Two unequal rooms joined by two doors

The hard box 0 < x < 11, 0 < y < 4 has a thin hard wall at x = 7, open for 0 < y < 1 and 3 < y < 4. Bound the lowest levels of the continuum −∇².

Bounds, including those on the lowest level's shift, are rounded outwards (lower ones down, upper ones up). Gaps, percentages and the shift come from the printed numbers.

Without the wall, the first levels are 137π²/1936 = 0.6984 and 185π²/1936 = 0.9431. With the doors shut, the first is 65π²/784 = 0.818271. At energy E, the mode sin qy with q = mπ/4 has κ = √(q² − E), and with unit value at the wall and zero at both ends, its slope drops there by D = κ(coth 7κ + coth 4κ).

Weinstein's method lowers the levels by relaxing ψ = 0 on the wall to the single condition ∫gψ dy = 0. Take g = 4 on (1, 1.25), 3 on (1.25, 2.75) and 4 on (2.75, 3), so that G = ∫g sin qy dy = [4 cos(q) − cos(5q/4) + cos(11q/4) − 4 cos(3q)]/q. At E = 0.816:

m | κ | D | G | G²/D ≤
1 | 0.446262i | −25.22 | 5.788 | −1.328
3 | 2.176 | 4.352 | −1.5683 | 0.566
5 | 3.8217 | 7.643 | −1.540 | 0.311
7 | 5.423 | 10.85 | 0.726 | 0.049
9 | 7.011 | 14.02 | 1.036 | 0.077
11 | 8.592 | 17.18 | −0.610 | 0.022
13 | 10.17 | 20.34 | −0.746 | 0.028
15 | 11.746 | 23.49 | 0.574 | 0.015
17 | 13.32 | 26.64 | 0.507 | 0.010
19 | 14.895 | 29.79 | −0.511 | 0.009

The modes that the table skips have G = 0. The later terms add at most 0.021, for a total of at most −0.22. A negative total means that the constraint removes the one level below E, so λ₁ ≥ 0.816. From above, let ψ solve −∇²ψ = Eψ in each room. Across the doors it is piecewise linear, with 0 at the ends and 1 at 0.5 and 1 at 3.5. Its transform is F = [4 sin(q/2) − 2 sin(q) − 2 sin(3q) + 4 sin(7q/2)]/q². At E = 0.818:

m | κ | D | F | F²D ≤
1 | 0.4484972i | −212.4 | 0.3778 | −30.31
3 | 2.1757 | 4.351 | 0.822 | 2.94
5 | 3.8214 | 7.643 | 0.663 | 3.36
7 | 5.423 | 10.85 | 0.195 | 0.42
9 | 7.010 | 14.02 | −0.118 | 0.20
11 | 8.592 | 17.18 | −0.137 | 0.33
13 | 10.17 | 20.34 | −0.044 | 0.04
15 | 11.746 | 23.49 | −0.002 | 0.01
17 | 13.32 | 26.64 | 0.001 | 0.01
19 | 14.895 | 29.79 | 0.020 | 0.02

The modes that the table skips have F = 0. The later terms add at most 0.14, for a total of at most −22.84. This has the sign of ∫|∇ψ|² − Eψ², so λ₁ ≤ 0.818. With several functions of each kind the sums become matrices, whose negative eigenvalues count the levels. The first row below starts afresh, with a constant g on each piece of wall and a single hat function in each door, and later rows subdivide these, most finely near the wall's tips.

functions g, ψ | λ₁ | λ₂ | λ₃ | λ₄ | λ₁'s gap/shift | time
1, 2 | 0.81625 to 0.81717 | 1.222 to 1.228 | 1.414 to 1.419 | 2.407 to 2.419 | 54% | 70 ms
6, 4 | 0.81639 to 0.81681 | 1.223 to 1.226 | 1.415 to 1.417 | 2.409 to 2.415 | 24% | 0.1 s
10, 10 | 0.81650 to 0.81661 | 1.223 to 1.225 | 1.415 to 1.417 | 2.411 to 2.413 | 6.4% | 0.1 s
20, 24 | 0.8165441 to 0.8165527 | 1.224 to 1.225 | 1.415 to 1.416 | 2.411 to 2.412 | 0.50% | 0.3 s

The shift of λ₁ from the shut room is 0.001718 to 0.001727, and the table divides by the first. That is 1.4% of what removing the wall would give, with 50% of it open.